When does the finite-range well r³(1 − r) first bind in the s wave? Pointwise and averaged bounds

Take H = −∇² − g v(r) (ħ = 1, mass ½) in the continuum in three dimensions, with v(r) = r³(1 − r) for r < 1 and v = 0 beyond. Bound states with ℓ = 0 appear at g = g₁, g₂, …. Write the radial function at zero energy as f, and bound g₁ by iterating from f₀ = 1 − r/2. Compare the start 1 − r²/3, and the case of ℓ = 1.

Bounds are rounded outwards (lower ones down, upper ones up), and Temple's parameter ρ is rounded down. Errors and gaps come from the printed numbers.

Let h = Gf be the bounded solution of −h″ − 2h′/r = v f on r ≤ 1 with h′(1) = −h(1), which joins on to the radial function 1/r outside. G has a positive kernel and eigenvalues 1/gⱼ, so g₁ lies between the extremes of f/Gf for any positive f (Collatz–Wielandt). Put fₙ₊₁ = Gfₙ.

v f₀ = r³ − 3r⁴/2 + r⁵/2
f₁ = 3/140 − r⁵/30 + r⁶/28 − r⁷/112
f₀/f₁ has an interior minimum just above 33.32 at r ≈ 0.82, and has its maximum 1/(3/140) = 140/3 ≈ 46.667 at r = 0.
v f₁ = 3r³/140 − 3r⁴/140 − r⁸/30 + 29r⁹/420 − 5r¹⁰/112 + r¹¹/112
f₂ = 3001/4804800 − r⁵/1400 + r⁶/1960 + r¹⁰/3300 − 29r¹¹/55440 + 5r¹²/17472 − r¹³/20384
f₁/f₂ has its minimum (5/336)/(883/2018016) = 30030/883 ≈ 34.009 at r = 1, and has its maximum (3/140)/(3001/4804800) = 102960/3001 ≈ 34.309 at r = 0.

G is symmetric, so aᵢ₊ⱼ = ∫₀¹ r² v fᵢ fⱼ dr depends only on i + j, and each aₖ/aₖ₊₁ is a Rayleigh quotient above g₁.
a₀ = 1/6 − 2/7 + 5/32 − 1/36 = 19/2016 ≈ 0.009424603
a₁ = 1/280 − 9/1960 + 3/2240 − 1/330 + 1/140 − 19/3120 + 1/448 − 1/3360 = 929/3363360 ≈ 0.0002762119, a₀/a₁ = 95095/2787 ≈ 34.12092
a₂ ≈ 8.105168×10⁻⁶, a₁/a₂ ≈ 34.07849
a₃ ≈ 2.378546×10⁻⁷, a₂/a₃ ≈ 34.07615
a₄ ≈ 6.980120×10⁻⁹, a₃/a₄ ≈ 34.07600

Temple's inequality needs a number ρ ≤ g₂. Here Tr G = ∫₀¹ r v dr = 1/30 ≈ 0.033333, so g₁ ≤ a₁/a₂ ≤ 34.08 gives g₂ ≥ 1/(1/30 − 1/34.08) ≥ 250. With ρ = 250, g₁ ≥ (ρaₖ₊₁ − aₖ)/(ρaₖ₊₂ − aₖ₊₁) if the numerator is positive, and k = 0 gives about 0.05962837/0.001750080. The row for fₙ gives the extremes of fₙ₋₁/fₙ, and then Temple's lower and Rayleigh's upper bound from the unrounded moments up to a₂ₙ, each pair with its relative gap.

iterate | least ratio | greatest | gap/g₁ | Temple | Rayleigh | gap/g₁
f₁ | 33.32 | 46.7 | 39% | 34.0717 | 34.0785 | 0.020%
f₂ | 34.009 | 34.31 | 0.88% | 34.075978 | 34.076002 | 0.000070%

A validated node count gives 34.07599127 < g₁ < 34.07599128, and g₂ ≈ 502.7. Measured from the middle of that interval, the last step divided the least ratio's error by 11 and Rayleigh's by 230.

Starting instead from f₀ = 1 − r²/3:
v f₀ = r³ − r⁴ − r⁵/3 + r⁶/3
f₁ = 23/840 − r⁵/30 + r⁶/42 + r⁷/168 − r⁸/216
f₀/f₁ has an interior minimum just above 33.72 at r ≈ 0.69, and has its maximum 1/(23/840) = 840/23 ≈ 36.522 at r = 0.
v f₁ = 23r³/840 − 23r⁴/840 − r⁸/30 + 2r⁹/35 − r¹⁰/56 − 2r¹¹/189 + r¹²/216
f₂ = 17357/21621600 − 23r⁵/25200 + 23r⁶/35280 + r¹⁰/3300 − r¹¹/2310 + r¹²/8736 + r¹³/17199 − r¹⁴/45360
f₁/f₂ has an interior minimum just above 34.0671 at r ≈ 0.68, and has its maximum (23/840)/(17357/21621600) = 592020/17357 ≈ 34.108 at r = 0.
a₀ = 1/6 − 1/7 − 1/12 + 2/27 + 1/90 − 1/99 = 647/41580 ≈ 0.01556037
a₁ ≈ 0.00045658674, a₀/a₁ = 48043632/1409741 ≈ 34.07976
a₂ ≈ 0.000013399042, a₁/a₂ ≈ 34.07607
So a₁/a₂ gives g₁ ≤ 34.076075, an error of 0.00025% instead of 0.0074%, and f₁/f₂ lies between 34.0671 and 34.109, a gap of 0.12% instead of 0.88%.

For ℓ = 1, the radial function is r f, −h″ − 4h′/r = v f with h′(1) = −3h(1), and aᵢ₊ⱼ = ∫₀¹ r⁴ v fᵢ fⱼ dr. From f₀ = 1 − 3r/4:
v f₀ = r³ − 7r⁴/4 + 3r⁵/4
f₁ = 13/2520 − r⁵/40 + 7r⁶/216 − 3r⁷/280
f₀/f₁ has an interior minimum just above 122.1 at r ≈ 0.70, and has its maximum 1/(13/2520) = 2520/13 ≈ 193.85 at r = 0.
v f₁ = 13r³/2520 − 13r⁴/2520 − r⁸/40 + 31r⁹/540 − 163r¹⁰/3780 + 3r¹¹/280
f₂ = 563/13899600 − 13r⁵/100800 + 13r⁶/136080 + r¹⁰/5200 − 31r¹¹/83160 + 163r¹²/680400 − 3r¹³/58240
f₁/f₂ has an interior minimum just above 125.61 at r ≈ 0.69, and has its maximum (13/2520)/(563/13899600) = 501930/3941 ≈ 127.36 at r = 0.
a₀ = 1/8 − 5/18 + 33/160 − 9/176 = 37/15840 ≈ 0.002335859
a₁ = 2123/114566400 ≈ 0.00001853074, a₀/a₁ = 2943720/23353 ≈ 126.0532
a₂ ≈ 1.471617×10⁻⁷, a₁/a₂ ≈ 125.9209
a₃ ≈ 1.168764×10⁻⁹, a₂/a₃ ≈ 125.9122
a₄ ≈ 9.282417×10⁻¹², a₃/a₄ ≈ 125.9116
Tr G = 1/90 ≈ 0.011111 and g₁ ≤ a₁/a₂ ≤ 126 allow ρ = 315. Temple's quotient at f₂ is about (2.209990×10⁻⁷)/(1.755197×10⁻⁹), so the moments give 125.91122 ≤ g₁ ≤ 125.911625, while f₁/f₂ lies between 125.61 and 127.4. These gaps are 0.00032% and 1.4% of the node count's g₁ ≈ 125.9116.